A local average in the two-species Widom–Rowlinson gas on the stacked square–octagon lattice

The infinite stacked square–octagon lattice has sites A, B, C and D in each cell (x,y,z). The bonds are A–A(0,0,1), A–B, A–C, A–D(0,−1,0), B–B(0,0,1), B–C(−1,0,0), B–D, C–C(0,0,1), C–D, D–D(0,0,1) and their translates, where a bare letter means cell 0. Each site is empty (0, with n = 0) or holds a particle a or b (n = 1). cᵢⱼ is 1 for two particles of different species and otherwise 0. The Boltzmann weight has a factor (1 − cᵢⱼ) for each bond and (1/4)^nᵢ for each site. Bound ⟨nᵢ⟩ on site C, averaged over the lattice's symmetries, in any periodic Gibbs state.

Bounds are rounded outwards (lower ones down, upper ones up), and the gaps between them come from the printed numbers.

Averaging over lattice symmetries and permuting the species keeps a state Gibbs. In a Gibbs state any finite set of free sites has Boltzmann probabilities given its boundary (the Dobrushin–Lanford–Ruelle equations), but the boundary's distribution is unknown. So any quantity's average lies between its least and greatest conditional mean, and terms that average to zero by symmetry may be added to it first. The tables give these conditional means, with one boundary state for each distinct row of means, and in each ⟨X⟩ is the wanted average. Boundary states that break an exclusion, or leave the free sites no allowed state, cannot occur and are left out.

Let site 0 = A be free, with the boundary 1 = A(0,0,1), 2 = A(0,0,−1), 3 = B, 4 = C, 5 = D(0,−1,0). Take X = n₀ and Y = (n₁ + n₂ + n₃ + n₄ + n₅)/5. By symmetry ⟨X⟩ = ⟨Y⟩.
boundary | odds 0:a:b | X | Y | X − (5/11)(X − Y) | X − (2/17)(X − Y)
00000 | 4:1:1 | 1/3 | 0 | 2/11 | 5/17
0000a | 4:1:0 | 1/5 | 1/5 | 0.200 | 0.200
000aa | 4:1:0 | 1/5 | 2/5 | 0.291 | 0.224
000ab | 1:0:0 | 0 | 2/5 | 2/11 | 0.047
00aaa | 4:1:0 | 1/5 | 3/5 | 0.382 | 0.247
00aab | 1:0:0 | 0 | 3/5 | 0.273 | 0.071
0aaaa | 4:1:0 | 1/5 | 4/5 | 0.473 | 0.271
0aaab | 1:0:0 | 0 | 4/5 | 0.364 | 0.094
aaaaa | 4:1:0 | 1/5 | 1 | 0.564 | 5/17
aaaab | 1:0:0 | 0 | 1 | 0.455 | 0.118
X − (5/11)(X − Y) is least at 00000 and 000ab, so ⟨X⟩ ≥ 2/11. X − (2/17)(X − Y) is greatest at 00000 and aaaaa, so ⟨X⟩ ≤ 5/17.

Using every such identity gives a linear program for the boundary states' probabilities. Each row below adds one set of free sites, which replaces any that it contains. Gaps are relative to |⟨nᵢ⟩|, which is 0.211 at the last row's midpoint.
region added | unknowns | ⟨nᵢ⟩ ≥ | ⟨nᵢ⟩ ≤ | gap | time
each single site | 56 | 0.181 | 0.295 | 54% | 0.02 s
D(0,−1,0), A | 347 | 0.185 | 0.267 | 39% | 0.07 s
A, A(0,0,1) | 810 | 0.191 | 0.240 | 23% | 0.5 s
A, B | 1,273 | 0.191 | 0.231 | 19% | 2 s

In row 1, the range is [0.000, 0.334] from one region and its own symmetries alone, [0.181, 0.295] with identities between single sites and the same with those between pairs. The largest shifts, in total variation, that each neighbour alone can cause in a site's distribution sum to as much as 5×1/5 = 1.00, so Dobrushin's criterion does not apply. With the weight (1/4)^(nᵢ) changed to w^(nᵢ), row 1 gives [0.117, 0.155] at w = 1/10, [0.153, 0.226] at w = 1/6, [0.210, 0.384] at w = 2/5 and [0.230, 0.467] at w = 3/5.